The anatomy of a DQG certificate for GeSe, (8e, 7o)

The bond length is set to 2.14 Å. H is the Coulomb Hamiltonian of 8 electrons in the 7 natural orbitals of a ¹A₁ CASSCF/cc-pVTZ solution, with 29 inner orbitals (15 a₁, 2 a₂, 6 b₁, 6 b₂) kept full. This finite model is defined by its integrals in double precision, and its lower bounds say nothing about the continuum.

Orbitals (C2v labels; main atomic weights):
1 (a₁): σ on Ge; Ge 4s 81%, Ge 4p 10%
2 (a₁): σ; Se 4p 63%, Ge 4p 33%
3 (b₁), 4 (b₂): π; Se 4p 75%, Ge 4p 24%
5 (b₁), 6 (b₂): π*; Ge 4p 71%, Se 4p 24%
7 (a₁): σ*; Ge 4p 44%, Se 4p 28%

The determinant Φ with occupations |2222000⟩ lies at −4475.3320 hartree. E is H's lowest singlet eigenvalue, in millihartree (mEh) from there, and −E will be called the correlation energy. Which spin and symmetry blocks of the D, Q and G conditions carry the lower bound, and which squares hold its slack?

Energy bounds are rounded outwards (lower ones down, upper ones up). The gaps and percentages that follow come from the printed numbers, except the channels' shares in Φ and Ψ, which are rounded to add up to 100%.

⟨H⟩ is linear in the one- and two-electron density matrices (the moments), so its minimum under conditions that every state obeys is a lower bound, here certified in interval arithmetic. The minimizing moments are called the optimum. With annihilators a, occupations n = a†a and their total N, ⟨B†B⟩ ≥ 0 for any linear combination B of monomials aa (D), a†a† (Q) or a†a (G). For aaa (T1) or a†aa (T2), the three-electron terms cancel in ⟨B†B + BB†⟩ ≥ 0. T2′ is ⟨B†B + CC†⟩ ≥ 0, where C is of type a†aa and B adds single annihilators to it. The moments are spin-invariant, and obey the sum rules ⟨X(N − 8)⟩ = ⟨XS_z⟩ = 0 for X = 1 or a†a. So the 8 electrons form 10 singlet and 18 triplet pairs, and the 6 holes 6 and 9. The singlet operators are P(p,q) = (a_p↑a_q↓ + a_q↑a_p↓)/√2, P(p,p) = a_p↑a_p↓ and C(p,q) = (a†_p↑a_q↑ + a†_p↓a_q↓)/√2, and the triplets are represented by R(p,q) = a_p↑a_q↑ and M(p,q) = a†_p↑a_q↓. Each condition thus splits into a singlet and a triplet channel, which are matrices with a row for each operator.

Full CI (142 ¹A₁ functions) gives a state Ψ with the leading weights |2222000⟩ 0.922, |2211110⟩ 0.017, |2202200⟩ 0.013, |2220020⟩ 0.013, |2112101⟩ 0.0089, |2121011⟩ 0.0089 and occupations 1.982, 1.970, 1.942, 1.942, 0.065, 0.065, 0.032. Ψ proves E ≤ −69.805 and is numerically exact, so a lower bound's gap to that is its own slack. DQG gives E ≥ −76.20 in 0.08 s, a gap of 6.395 mEh, or 9.2% of the correlation energy.

The multipliers found write H − L = Σ w B†B, with L the bound and w ≥ 0 in mEh, up to the sum rules and the spin average. So in Φ the squares add up to −L = 76.2 mEh. These are the largest, with the leading terms of each normalized B (all such details are uncertified).
block | terms of B that annihilate Φ | its other terms | w | ⟨B†B⟩ in Φ | product
G singlet A₁ | 0.66 C(2,7) + 0.43 C(3,5) + 0.43 C(4,6) + … | 0.26 C(1,1) + 0.17 C(5,3) + 0.17 C(6,4) + 0.13 C(7,2) − 0.11 C(3,3) + … | 679 | 0.076 | 51.6
Q singlet A₁ | 0.97 P†(1,1) + … | 0.08 P†(5,5) + 0.08 P†(6,6) + 0.05 P†(7,7) | 611 | 0.016 | 9.78
D singlet A₁ | 0.79 P(7,7) + 0.41 P(5,5) + 0.41 P(6,6) + … | 0.09 P(1,1) + 0.08 P(2,2) + 0.08 P(3,3) + 0.08 P(4,4) + … | 144 | 0.026 | 3.74
G triplet A₁ | 0.50 M(2,7) + 0.45 M(3,5) + 0.45 M(4,6) + … | −0.09 M(5,3) − 0.09 M(6,4) − 0.05 M(7,2) + 0.02 M(7,1) | 141 | 0.020 | 2.82
That is 89% of the sum.

In Ψ they add up to the gap, and the bound would be exact if every B annihilated Ψ. These are the largest there.
block | terms of B that annihilate Φ | its other terms | w | ⟨B†B⟩ in Ψ | product
G singlet A₁ | 0.66 C(2,7) + 0.43 C(3,5) + 0.43 C(4,6) + … | 0.26 C(1,1) + 0.17 C(5,3) + 0.17 C(6,4) + 0.13 C(7,2) − 0.11 C(3,3) + … | 679 | 0.0017 | 1.15
G singlet A₁ | 0.83 C(1,7) − 0.24 C(3,5) − 0.24 C(4,6) + … | 0.23 C(1,1) − 0.15 C(2,2) − 0.05 C(3,3) − 0.05 C(4,4) + 0.05 C(7,1) + … | 73.5 | 0.0059 | 0.434
Q singlet A₁ | 0.97 P†(1,1) + … | 0.08 P†(5,5) + 0.08 P†(6,6) + 0.05 P†(7,7) | 611 | 0.00065 | 0.397
G singlet A₁ | 0.67 C(2,7) − 0.43 C(3,5) − 0.43 C(4,6) + … | −0.18 C(1,1) + 0.10 C(2,2) + 0.04 C(3,3) + 0.04 C(4,4) − 0.04 C(7,2) + … | 168 | 0.0020 | 0.336
That is 36% of the sum.

Each channel's share of those two sums, over all its squares before rounding, and the bound without it:
channel | rows | in Φ | in Ψ | E ≥ without it | factor on the gap
D singlet | 28 | 5% | 4% | −78.36 | ×1.34
D triplet | 21 | < 1% | < 1% | −76.20 | ×1.00
Q singlet | 28 | 19% | 20% | −88.59 | ×2.94
Q triplet | 21 | < 1% | 7% | −77.71 | ×1.24
G singlet | 49 | 70% | 51% | −394 | ×50.7
G triplet | 49 | 6% | 18% | −82.91 | ×2.05

Without the G singlet, the optimum violates G, for example on orbitals 2 [σ], 3 [π], 5 [π*] and 7 [σ*]. Take B₁ = a†₅↑a₃↑, B₂ = a†₂↑a₇↑ and B₃ = a†₂↓a₇↓.
rounded mean of | Ψ | optimum
B₁†B₁ = n₃↑(1−n₅↑) = n₃↑ − n₃↑n₅↑ | 0.966 | 0.829
B₂†B₂ = (1−n₂↑)n₇↑ = n₇↑ − n₂↑n₇↑ | 0.014 | 0.147
B₃†B₃ = (1−n₂↓)n₇↓ = n₇↓ − n₂↓n₇↓ | 0.014 | 0.147
B₁†B₂ = a†₃↑a₅↑a†₂↑a₇↑ = −a†₂↑a†₃↑a₇↑a₅↑ | −0.042 | −0.345
B₁†B₃ = a†₃↑a₅↑a†₂↓a₇↓ = −a†₂↓a†₃↑a₇↓a₅↑ | −0.055 | −0.345
B₂†B₃ = a†₇↑a₂↑a†₂↓a₇↓ = −a†₂↓a†₇↑a₇↓a₂↑ | 0.009 | 0.000
For B = B₁ + B₂ + B₃, the last column gives ⟨B†B⟩ = 0.829 + 0.147 + 0.147 − 2×0.345 − 2×0.345 + 2×0.000 = −0.257, against 0.818 in Ψ.

Without the Q singlet, the optimum violates Q, for example on orbitals 1 [σ on Ge], 3 [π] and 5 [π*]. Take B₁ = a†₅↑a†₅↓, B₂ = a†₃↑a†₃↓ and B₃ = a†₁↑a†₁↓.
rounded mean of | Ψ | optimum
B₁†B₁ = (1−n₅↑)(1−n₅↓) = 1 − n₅↑ − n₅↓ + n₅↑n₅↓ | 0.954 | 0.945
B₂†B₂ = (1−n₃↑)(1−n₃↓) = 1 − n₃↑ − n₃↓ + n₃↑n₃↓ | 0.015 | 0.018
B₃†B₃ = (1−n₁↑)(1−n₁↓) = 1 − n₁↑ − n₁↓ + n₁↑n₁↓ | 0.009 | 0.011
B₁†B₂ = a₅↓a₅↑a†₃↑a†₃↓ = a†₃↑a†₃↓a₅↓a₅↑ | −0.113 | −0.144
B₁†B₃ = a₅↓a₅↑a†₁↑a†₁↓ = a†₁↑a†₁↓a₅↓a₅↑ | −0.060 | −0.126
B₂†B₃ = a₃↓a₃↑a†₁↑a†₁↓ = a†₁↑a†₁↓a₃↓a₃↑ | 0.008 | −0.009
For B = B₁ + 3B₂ + 3B₃, the last column gives ⟨B†B⟩ = 0.945 + 9×0.018 + 9×0.011 − 6×0.144 − 6×0.126 − 18×0.009 = −0.576, against 0.276 in Ψ.

Without the G triplet, the optimum violates G, for example on orbital 1 [σ on Ge]. For B = a†₁↑a₁↓, B†B = (1−n₁↑)n₁↓ = n₁↓ − n₁↑n₁↓ has the rounded mean 0.000 in Ψ, but −0.015 in that optimum.

Without the D singlet, the optimum violates D, for example on orbitals 1 [σ on Ge], 2 [σ] and 7 [σ*]. Take B₁ = a₁↓a₁↑, B₂ = a₂↓a₂↑ and B₃ = a₇↓a₇↑.
rounded mean of | Ψ | optimum
B₁†B₁ = n₁↑n₁↓ | 0.9910 | 0.9849
B₂†B₂ = n₂↑n₂↓ | 0.9754 | 0.9741
B₃†B₃ = n₇↑n₇↓ | 0.0059 | 0.0065
B₁†B₂ = a†₁↑a†₁↓a₂↓a₂↑ | 0.0035 | 0.0088
B₁†B₃ = a†₁↑a†₁↓a₇↓a₇↑ | −0.0277 | −0.0511
B₂†B₃ = a†₂↑a†₂↓a₇↓a₇↑ | −0.0644 | −0.0856
For B = B₁ + B₂ + 12B₃, the last column gives ⟨B†B⟩ = 0.9849 + 0.9741 + 144×0.0065 + 2×0.0088 − 24×0.0511 − 24×0.0856 = −0.3682, against 0.6126 in Ψ.

Without the Q triplet, the optimum violates Q, for example on orbitals 3 [π] and 5 [π*]. For B = a†₃↑a†₅↑, B†B = (1−n₃↑)(1−n₅↑) = 1 − n₃↑ − n₅↑ + n₃↑n₅↑ has the mean 0.0014 in Ψ, but −0.0015 in that optimum.

Dropping a single symmetry block of G gives these lower bounds, and factors on the gap.
symmetry | rows | singlet | triplet
A₁ | 17 | −394 (×50.7) | −82.77 (×2.03)
A₂ | 8 | −77.51 (×1.20) | −76.21 (×1.00)
B₁ | 12 | −78.53 (×1.36) | −76.26 (×1.01)
B₂ | 12 | −78.53 (×1.36) | −76.26 (×1.01)

Adding three-index channels to DQG, one at a time:
added | rows | E ≥ | gap closed | seconds
T1 doublet | 112 | −73.16 | 48% | 0.1
T1 quartet | 35 | −75.65 | 8.6% | 0.1
T2′ doublet | 350 | −70.208 | 94% | 0.6
T2′ quartet | 147 | −72.44 | 59% | 0.2
all four | 644 | −70.208 | 94% | 0.7